Choosing operators to bound an observable: 5 electrons in 4 orbitals of the aminoxyl radical with its N–O bond stretched to 1.70 Å

The aminoxyl radical (H₂NO, SMILES N[O]), with its N–O bond stretched from 1.28 to 1.70 Å. Its heavy atoms lie in the xy plane. We keep 5 electrons in 4 atom-centred combinations of ROHF/6-31G* orbitals of the doublet, and freeze the other 12. They are 1 = pz(O), 2 = sp(N→O), 3 = p(O→N), 4 = p(O).

Let a_p and b_p remove an up and a down electron from orbital p, and E_pq = a_p†a_q + b_p†b_q. Then H = Σ h_pq E_pq + ½ Σ (pq|rs) (E_pq E_rs − δ_qr E_ps) is defined by these rounded integrals, with h_pq = h_qp and (pq|rs) = (qp|rs) = (rs|pq). Any others are set to zero. That can drop small repulsion integrals, apart from their mean field, which we add to h. With that and the rounding, this H is only a model of the active space. Energies are in millihartree.
h11 = −3096, h22 = −2025, h33 = −3240, h44 = −3088, h23 = −189, h24 = −3, h34 = −6
(11|11) = 795, (11|22) = 346, (11|33) = 737, (11|44) = 717, (22|22) = 800, (22|33) = 415, (22|44) = 356, (33|33) = 870, (33|44) = 738, (44|44) = 798
(12|12) = 2, (13|13) = 49, (14|14) = 39, (23|23) = 11, (24|24) = 2, (34|34) = 48
(11|23) = −16, (11|34) = 3, (22|24) = −2, (22|34) = 2, (33|23) = −11, (33|34) = 4, (44|23) = −18, (44|34) = 4
(24|34) = −3

E₀ is the lowest energy of this finite-basis H for 5 electrons with total spin 1/2. ⟨H⟩ is linear in the moments γ_pq = ⟨E_pq⟩ and Γ(pq|rs) = ⟨E_pq E_rs⟩ − δ_qr γ_ps, the spin-free one- and two-electron reduced density matrices (RDMs). As H is real, we can take the state to be real, with γ_pq = γ_qp and Γ(pq|rs) = Γ(rs|pq) = Γ(qp|sr). Minimizing ⟨H⟩ over all values of the moments that meet a chosen set of necessary conditions is a semidefinite program, and gives a lower bound (the variational 2-RDM method, or bootstrap).

Our operators are the excitations E_pq, the triplet excitations M_pq = √6 b_p†a_q, the singlet pairs S_pq = b_q a_p + b_p a_q, the triplet pairs T_pq = √6 a_q a_p, the hole pairs S† and T†, and c_p = √2 a_p and c†. The square roots only clear fractions. Averaging a state over all directions of its spin leaves γ and Γ unchanged, so we always do so, for trial states too. Then γ and Γ determine the averages of our operators' products. Normal ordering gives
⟨M_pq†M_rs⟩ = 3δ_pr γ_qs − Γ(qp|rs) − 2Γ(qs|rp)
⟨S_pq†S_rs⟩ = Γ(pr|qs) + Γ(ps|qr)
For holes, add 2δ_pq w_rs + 2δ_rs w_pq − δ_ps w_rq − δ_rq w_ps to each Γ(pq|rs), where w = δ − γ.

The N-representability conditions that we impose are:
- Sum rules, two for the number of electrons and one for the total spin: Σ γ_pp = 5, Σ_r Γ(pq|rr) = 4γ_pq and Σ Γ(pq|qp) = −4.
- Box bounds: 0 ≤ γ_pp ≤ 2, 0 ≤ Γ(pp|qq) ≤ 4, and any other γ is within ±1 and Γ within ±2.
- ⟨A†A⟩ ≥ 0 for each single operator A above.
- The square O†O has ⟨O†O⟩ ≥ 0 for every real combination O of the operators in a chosen basis, so that their moment matrix ⟨A†B⟩ is positive semidefinite. It has a block for each type of operator, and the constant 1 counts as type E. Complete blocks give the P (S, T), Q (S†, T†) and G (E, M) conditions.

This H is small enough to diagonalize, so we do that first. To make a trial state, we take the main kets of the exact lowest state, and optimize and round their amplitudes. This trial state, which we don't normalize, gives an upper bound. In its kets, pq creates the singlet pair a_p†b_q† + a_q†b_p†, pp creates a_p†b_p†, and a lone p creates a_p†.
ψ = 50|11 23 4⟩ + 35|11 33 4⟩ + 27|11 22 4⟩ + 6|11 34 2⟩ − 2|22 33 4⟩
Its energy is U ≈ −9072.290, and its correlation energy, counted from the determinant of its most occupied natural orbitals, is 46. The orbitals hold 2.00, 0.92, 1.08 and 1.00 electrons. By the gap we mean U minus the lower bound, and by a gain or loss a rise or fall of the lower bound. We also solve with complete blocks beforehand, and use that bound and E₀ to judge our progress and decide when to stop.

We want to bound X = γ23 in the lowest state with this number and spin. It is the bond order between orbitals 2 and 3, and is 0.906 in ψ. That lowest state has ⟨H⟩ ≤ U, so we add that to the conditions, and find the least and the greatest X that they allow. We start from an empty basis, and add 14 operators by a greedy search for the energy's bound. That gives this basis:
Block M: M22, M23, M24, M32, M33, M42, M44
Block S: S22, S23
Block S†: S11†, S22†, S23†, S33†, S44†

We first find the interval that complete blocks allow, so that we can stop if ours gets nearly as narrow. At each step we look for single operators or groups of up to three that would rule out the solution at either end, and shortlist them by cheap estimates that use ψ. We try each candidate by solving for both ends again, and keep the one that narrows the interval most per operator. Those that we show or work through are picked afterwards: the winner, the best for each end and for the energy, and a sample that favours the better ones. We give each with the lowest eigenvalue that its block would have at each end's solution, and with what it would gain for the energy's own lower bound. The ends are rounded outwards, and their rises and falls follow from the rounded ends. Choices are made before rounding, and ties or very near ties are broken arbitrarily. Gains, losses and computed bounds follow from the rounded gaps, so a very small gain or loss shows as zero. Moments, matrix entries, weights and other diagnostics are each rounded from unrounded values, so they can disagree in the last digits, or show as zero when small. Numbers are computed in floating point unless they are called proved. Proved bounds are also rounded outwards, and the proof rounds U up. By the minimizer we mean the optimal moments, taken near their analytic centre if they aren't unique.

Step 1. Now 0.731 ≤ X ≤ 0.979, and the gap is 18.65. We try 16 candidates, and show 7.
The solution with the least X has Γ(34|44) = −1.98 (0.00 in ψ; coefficient 8 in ⟨H⟩, counting every term with this moment), Γ(33|34) = −1.98 (0.00 in ψ; coefficient 8 in ⟨H⟩), γ33 = 1.10, γ34 = −0.27, γ44 = 1.07, Γ(33|33) = 0.31, Γ(33|44) = 1.19, Γ(34|43) = −1.02 and Γ(44|44) = 0.14. For O = M34 − 0.7 M44 − 0.6 M33,
⟨O†O⟩ = [3γ44 − 2Γ(33|44) − Γ(34|43)] + 0.49[3γ44 − 3Γ(44|44)] + 0.36[3γ33 − 3Γ(33|33)] + 4.2Γ(34|44) − 1.2[3γ34 − 3Γ(33|34)] − 0.84[Γ(33|44) + 2Γ(34|43)] = 1.85 + 1.37 + 0.85 − 8.32 − 6.16 + 0.71 = −9.70, against 3.9 in ψ.
add | eigenvalue at the least X | at the greatest | rise of the least X | fall of the greatest | gain for the energy
M11 | −0.55 | −1.1 | 0.008 | 0.003 | 2.44
M34 | −7.6 | −6.4 | 0.050 | 0.016 | 8.99
M43 | −7.0 | −6.1 | 0.042 | 0.013 | 7.73
S24 | −0.74 | −0.62 | 0.027 | 0.007 | 5.37
S33, S34, S44 | −5.3 | −4.0 | 0.047 | 0.015 | 8.81
S34† | −4.8 | −4.2 | 0.036 | 0.011 | 6.74
T23†, T24† | −3.2 | −2.6 | 0.024 | 0.006 | 4.65
We keep M34, which moves an electron from p(O) to p(O→N) and flips its spin.

Step 2. Now 0.781 ≤ X ≤ 0.963, and the gap is 9.66. We try 16 candidates, and show 6.
The solution with the least X has Γ(12|31) = 0 (−0.91 in ψ; coefficient 0 in ⟨H⟩), γ11 = 1.81, γ22 = 0.95, γ33 = 1.10, Γ(11|11) = 1.62, Γ(11|23) = 1.58, Γ(22|33) = 0.81, Γ(23|23) = 0.19 and Γ(23|32) = 0.67. For O = M11 + 0.8 M32 + 0.7 M23,
⟨O†O⟩ = [3γ11 − 3Γ(11|11)] + 0.64[3γ22 − 2Γ(22|33) − Γ(23|32)] + 0.49[3γ33 − 2Γ(22|33) − Γ(23|32)] − 3[Γ(11|23) + 2Γ(12|31)] − 3.36Γ(23|23) = 0.57 + 0.36 + 0.49 − 4.74 − 0.64 = −3.96, against 0.03 in ψ.
add | at the least | at the greatest | rise | fall | energy
M11 | −1.9 | −2.3 | 0.015 | 0.007 | 2.48
S24 | −0.19 | −0.059 | 0.005 | 0.000 | 0.69
S34 | −0.0038 | −0.000023 | 0.000 | 0.000 | 0.00
S34, S44 | −0.88 | −0.39 | 0.009 | 0.003 | 1.15
S44 | −0.047 | −0.033 | 0.005 | 0.002 | 0.86
S34† | −0.83 | −0.81 | 0.004 | 0.002 | 0.56
We keep M11, which flips the spin in pz(O).

Step 3. Now 0.796 ≤ X ≤ 0.956, and the gap is 7.18. We try 14 candidates, and show 5.
The solution with the least X has Γ(33|34) = −0.33 (0.00 in ψ; coefficient 8 in ⟨H⟩) and Γ(23|44) = 0.62 (0.91 in ψ; coefficient −36 in ⟨H⟩). For A = M42, B = M33, C = M43 and D = M22,
⟨A†A⟩ = 3γ22 − 2Γ(22|44) − Γ(24|42) = 0.95
⟨A†B⟩ = −2Γ(23|34) − Γ(24|33) = 0.07, ⟨B†B⟩ = 3γ33 − 3Γ(33|33) = 2.21
⟨A†C⟩ = 3γ23 − 2Γ(23|44) − Γ(24|43) = 1.51, ⟨B†C⟩ = −3Γ(33|34) = 0.99, ⟨C†C⟩ = 3γ33 − 2Γ(33|44) − Γ(34|43) = 2.04
⟨A†D⟩ = −3Γ(22|24) = −0.54, ⟨B†D⟩ = −Γ(22|33) − 2Γ(23|32) = −2.14, ⟨C†D⟩ = −Γ(22|34) − 2Γ(23|42) = −0.30, ⟨D†D⟩ = 3γ22 − 3Γ(22|22) = 2.32
So O = A + 0.8B − 0.8C + 0.7D has ⟨O†O⟩ = −1.6, against 0.26 in ψ.
add | at the least | at the greatest | rise | fall | energy
M43 | −0.74 | −1.0 | 0.011 | 0.005 | 1.35
S11 | −0.0066 | −0.0046 | 0.003 | 0.001 | 0.35
S34 | −0.017 | −0.000073 | 0.001 | 0.000 | 0.01
S44 | −0.21 | −0.17 | 0.009 | 0.005 | 1.34
S24† | −0.085 | −0.34 | 0.006 | 0.001 | 0.50
We keep M43, which moves an electron from p(O→N) to p(O) and flips its spin.

Step 4. Now 0.8073 ≤ X ≤ 0.9505, and the gap is 5.83. We try 13 candidates, and show 9.
The solution with the least X has Γ(24|24) = −0.06 (0.00 in ψ; coefficient 2 in ⟨H⟩), Γ(24|34) = 0.08 (0.00 in ψ; coefficient −6 in ⟨H⟩), Γ(22|22) = 0.16 (0.23 in ψ), Γ(22|23) = 0.34, Γ(22|33) = 0.77, Γ(23|32) = 0.68 and Γ(44|44) = 0. For O = S44 + 0.9 S22 − 0.5 S23,
⟨O†O⟩ = 2Γ(44|44) + 1.62Γ(22|22) + 0.25[Γ(22|33) + Γ(23|32)] + 3.6Γ(24|24) − 2Γ(24|34) − 1.8Γ(22|23) = 0.00 + 0.26 + 0.36 − 0.22 − 0.16 − 0.61 = −0.37, against 0.003 in ψ.
add | at the least | at the greatest | rise | fall | energy
E24, E34 | −0.15 | −0.024 | 0.0073 | 0.0002 | 0.20
S11 | −0.0067 | −0.0044 | 0.0030 | 0.0009 | 0.33
S24 | −0.012 | −0.00034 | 0.0007 | 0.0001 | 0.03
S24, S34, S44 | −0.63 | −0.48 | 0.0205 | 0.0073 | 1.99
S34 | −0.025 | −0.0029 | 0.0038 | 0.0005 | 0.27
S44 | −0.17 | −0.15 | 0.0078 | 0.0047 | 1.07
S24† | −0.058 | −0.071 | 0.0046 | 0.0006 | 0.35
S34† | −0.19 | −0.063 | 0.0015 | 0.0010 | 0.24
T13†, T14† | −0.44 | −0.24 | 0.0015 | 0.0009 | 0.22
We keep S44, which takes a singlet pair from p(O).

Step 5. Now 0.8151 ≤ X ≤ 0.9458, and the gap is 4.76. We try 13 candidates, and show 4.
The solution with the greatest X has Γ(34|44) = −0.21 (0.00 in ψ; coefficient 8 in ⟨H⟩), Γ(24|44) = 0.10 (0.00 in ψ; coefficient 0 in ⟨H⟩), Γ(22|44) = 0.93, Γ(23|44) = 0.97, Γ(24|42) = −0.34, Γ(24|43) = −0.50, Γ(33|44) = 1.09, Γ(34|43) = −0.66 and Γ(44|44) = 0. For O = S44 + 0.8 S34 − 0.6 S24,
⟨O†O⟩ = 2Γ(44|44) + 0.64[Γ(33|44) + Γ(34|43)] + 0.36[Γ(22|44) + Γ(24|42)] + 3.2Γ(34|44) − 2.4Γ(24|44) − 0.96[Γ(23|44) + Γ(24|43)] = 0.00 + 0.28 + 0.21 − 0.67 − 0.24 − 0.45 = −0.87, against 0.037 in ψ.
add | at the least | at the greatest | rise | fall | energy
S11 | −0.0085 | −0.0065 | 0.0052 | 0.0020 | 0.52
S24 | −0.043 | −0.066 | 0.0041 | 0.0008 | 0.32
S24, S34 | −0.68 | −0.44 | 0.0127 | 0.0026 | 0.92
S34 | −0.59 | −0.25 | 0.0076 | 0.0019 | 0.60
We keep S34, which takes a singlet pair from p(O→N) and p(O).

Step 6. Now 0.8227 ≤ X ≤ 0.9439, and the gap is 4.16. We try 12 candidates, and show 6.
The solution with the least X has Γ(22|22) = 0.1649 (0.23 in ψ), Γ(11|11) = 1.95, Γ(12|12) = −0.061, Γ(12|13) = 0.09, Γ(22|23) = 0.3447, Γ(22|33) = 0.760 and Γ(23|32) = 0.688. For O = S22 − 0.5 S23 + 0.05 S11,
⟨O†O⟩ = 2Γ(22|22) + 0.25[Γ(22|33) + Γ(23|32)] + 0.005Γ(11|11) − 2Γ(22|23) + 0.2Γ(12|12) − 0.1Γ(12|13) = 0.3298 + 0.3620 + 0.0098 − 0.6894 − 0.0122 − 0.0090 = −0.0090, against 0.013 in ψ.
add | at the least | at the greatest | rise | fall | energy
E23, E24, E34 | −0.15 | −0.034 | 0.0089 | 0.0005 | 0.35
E24, E34 | −0.14 | −0.032 | 0.0081 | 0.0004 | 0.32
M12, M13 | −0.18 | −0.069 | 0.0032 | 0.0005 | 0.20
S11 | −0.0092 | −0.0065 | 0.0037 | 0.0018 | 0.37
S34† | −0.28 | −0.026 | 0.0054 | 0.0007 | 0.29
T12†, T13† | −0.18 | −0.078 | 0.0032 | 0.0006 | 0.23
We keep S34†, which puts a singlet pair into p(O→N) and p(O).

Step 7. Now 0.8281 ≤ X ≤ 0.9432, and the gap is 3.87. We try 10 candidates, and show 7.
The solution with the least X has Γ(22|22) = 0.1666 (0.23 in ψ), Γ(11|11) = 1.91, Γ(12|12) = −0.062, Γ(12|13) = 0.092, Γ(22|23) = 0.3468, Γ(22|33) = 0.757 and Γ(23|32) = 0.693. For O = S22 − 0.5 S23 + 0.06 S11,
⟨O†O⟩ = 2Γ(22|22) + 0.25[Γ(22|33) + Γ(23|32)] + 0.0072Γ(11|11) − 2Γ(22|23) + 0.24Γ(12|12) − 0.12Γ(12|13) = 0.3332 + 0.3625 + 0.0138 − 0.6936 − 0.0149 − 0.0110 = −0.0100, against 0.016 in ψ.
add | at the least | at the greatest | rise | fall | energy
M12, M13, M14 | −0.43 | −0.18 | 0.0049 | 0.0011 | 0.31
S11 | −0.010 | −0.0067 | 0.0054 | 0.0024 | 0.53
S24 | −0.21 | −0.18 | 0.0067 | 0.0008 | 0.43
S33 | −0.082 | −0.039 | 0.0057 | 0.0020 | 0.47
S12†, S13† | −0.065 | −0.025 | 0.0030 | 0.0006 | 0.24
S24† | −0.034 | −0.023 | 0.0011 | 0.0003 | 0.07
T12†, T13† | −0.21 | −0.080 | 0.0030 | 0.0007 | 0.25
We keep S11, which takes a singlet pair from pz(O).

Step 8. Now 0.8335 ≤ X ≤ 0.9408, and the gap is 3.34. We try 9 candidates, and show 6.
The solution with the least X has Γ(22|22) = 0.169 (0.23 in ψ), Γ(33|34) = −0.073 (0.00 in ψ; coefficient 8 in ⟨H⟩), Γ(34|43) = −0.90 (−0.66 in ψ; coefficient 48 in ⟨H⟩), Γ(23|23) = 0.241, Γ(23|24) = 0.017, Γ(33|33) = 0.370 and Γ(33|44) = 1.15. For O = S22 − 0.7 S33 − 0.5 S34,
⟨O†O⟩ = 2Γ(22|22) + 0.98Γ(33|33) + 0.25[Γ(33|44) + Γ(34|43)] − 2.8Γ(23|23) − 2Γ(23|24) + 1.4Γ(33|34) = 0.338 + 0.363 + 0.063 − 0.675 − 0.034 − 0.102 = −0.047, against 0.11 in ψ.
add | at the least | at the greatest | rise | fall | energy
M12, M13, M14 | −0.39 | −0.17 | 0.0043 | 0.0009 | 0.25
S24 | −0.20 | −0.18 | 0.0054 | 0.0005 | 0.26
S33 | −0.071 | −0.031 | 0.0053 | 0.0014 | 0.39
S12†, S13† | −0.063 | −0.023 | 0.0031 | 0.0005 | 0.20
S24† | −0.026 | −0.038 | 0.0007 | 0.0002 | 0.05
T12†, T13† | −0.19 | −0.075 | 0.0026 | 0.0006 | 0.19
We keep S33, which takes a singlet pair from p(O→N).

Step 9. Now 0.8388 ≤ X ≤ 0.9394, and the gap is 2.954. We try 9 candidates, and show 6.
The solution with the least X has Γ(34|43) = −0.87 (−0.66 in ψ; coefficient 48 in ⟨H⟩), Γ(34|44) = −0.031 (0.000 in ψ; coefficient 8 in ⟨H⟩), Γ(23|44) = 0.97 (0.91 in ψ; coefficient −36 in ⟨H⟩), Γ(22|44) = 0.93, Γ(24|42) = −0.13, Γ(24|43) = −0.49, Γ(24|44) = 0.026, Γ(33|44) = 1.12 and Γ(44|44) = 0.02. For O = S34 + 0.8 S44 − 0.6 S24,
⟨O†O⟩ = [Γ(33|44) + Γ(34|43)] + 1.28Γ(44|44) + 0.36[Γ(22|44) + Γ(24|42)] + 3.2Γ(34|44) − 1.2[Γ(23|44) + Γ(24|43)] − 1.92Γ(24|44) = 0.250 + 0.026 + 0.288 − 0.099 − 0.576 − 0.050 = −0.161, against 0.075 in ψ.
add | at the least | at the greatest | rise | fall | energy
E24, E34 | −0.10 | −0.036 | 0.0050 | 0.0006 | 0.214
M12, M13 | −0.17 | −0.077 | 0.0024 | 0.0005 | 0.154
M12, M13, M31 | −0.18 | −0.088 | 0.0029 | 0.0007 | 0.189
S24 | −0.11 | −0.013 | 0.0052 | 0.0002 | 0.166
S24† | −0.089 | −0.091 | 0.0013 | 0.0002 | 0.049
T12†, T13†, T14† | −0.17 | −0.12 | 0.0041 | 0.0010 | 0.264
We keep S24, which takes a singlet pair from sp(N→O) and p(O).

Step 10. Now 0.8440 ≤ X ≤ 0.9392, and the gap is 2.788. We try 7 candidates, and show 5.
The solution with the greatest X has Γ(12|14) = −0.15 (0.00 in ψ; coefficient 0 in ⟨H⟩). For A = S11†, B = S24† and C = S34†,
⟨A†A⟩ = 4 − 4γ11 + 2Γ(11|11) = 0.01
⟨A†B⟩ = 2Γ(12|14) = −0.30, ⟨B†B⟩ = 2 − γ22 − γ44 + Γ(22|44) + Γ(24|42) = 0.67
⟨A†C⟩ = 2Γ(13|14) = 0.00, ⟨B†C⟩ = −γ23 + Γ(23|44) + Γ(24|43) = −0.45, ⟨C†C⟩ = 2 − γ33 − γ44 + Γ(33|44) + Γ(34|43) = 0.33
So O = A + 0.7B + 0.6C has ⟨O†O⟩ = −0.34, against 0.085 in ψ.
add | at the least | at the greatest | rise | fall | energy
E24, E34 | −0.077 | −0.035 | 0.0025 | 0.0005 | 0.125
M13, M14 | −0.079 | −0.046 | 0.0014 | 0.0002 | 0.094
S24† | −0.30 | −0.23 | 0.0057 | 0.0027 | 0.479
T12†, T13† | −0.043 | −0.075 | 0.0001 | 0.0004 | 0.058
T12†, T13†, T14† | −0.10 | −0.13 | 0.0016 | 0.0009 | 0.159
We keep S24†, which puts a singlet pair into sp(N→O) and p(O).

Step 11. Now 0.8497 ≤ X ≤ 0.9365, and the gap is 2.309. We try 13 candidates, and show 6.
The solution with the least X has Γ(11|23) = 1.59 (1.81 in ψ; coefficient −32 in ⟨H⟩). For A = S13† and B = S12†,
⟨A†A⟩ = 2 − γ11 − γ33 + Γ(11|33) + Γ(13|31) = 0
⟨A†B⟩ = −γ23 + Γ(11|23) + Γ(12|31) = −0.061, ⟨B†B⟩ = 2 − γ11 − γ22 + Γ(11|22) + Γ(12|21) = 0.02
So O = A + 0.9B has ⟨O†O⟩ = −0.094, against 0 in ψ.
add | at the least | at the greatest | rise | fall | energy
E24, E34 | −0.10 | −0.032 | 0.0039 | 0.0003 | 0.141
M12, M21 | −0.0042 | −0.0011 | 0.0001 | 0.0000 | 0.006
M12, M31 | −0.010 | −0.0049 | 0.0002 | 0.0001 | 0.015
S12†, S13† | −0.053 | −0.013 | 0.0051 | 0.0004 | 0.206
S13†, S14† | −0.010 | −0.014 | 0.0000 | 0.0000 | 0.004
T12†, T14† | −0.0042 | −0.018 | 0.0001 | 0.0001 | 0.018
We keep S12† and S13†.

We have added 12 operators. We stop here, because our limited search finds no candidate that gains much per operator, though a wider one might. A greedy search for the energy's bound, in which we allow larger groups, would have added the same ones.
basis | least X | greatest X | energy's gap
chosen for X | 0.854 | 0.937 | 2.103
complete | 0.861 | 0.935 | 1.819

For a proof, we bound H + fX from below with our basis, where 1/|f| is about the multiplier of the energy condition at each end. The certificates, rounded to rational numbers and verified in exact arithmetic, prove that in every state with this number and spin:
⟨H⟩ + 87X ≥ −8997.92, so ⟨H⟩ ≤ −9072.29 gives X ≥ 0.854.
⟨H⟩ − 130X ≥ −9193.98, so ⟨H⟩ ≤ −9072.29 gives X ≤ 0.937.
So we have proved 0.854 ≤ X ≤ 0.937 in the lowest state of this H with this number and spin. The exact state from our earlier diagonalization has X ≈ 0.907.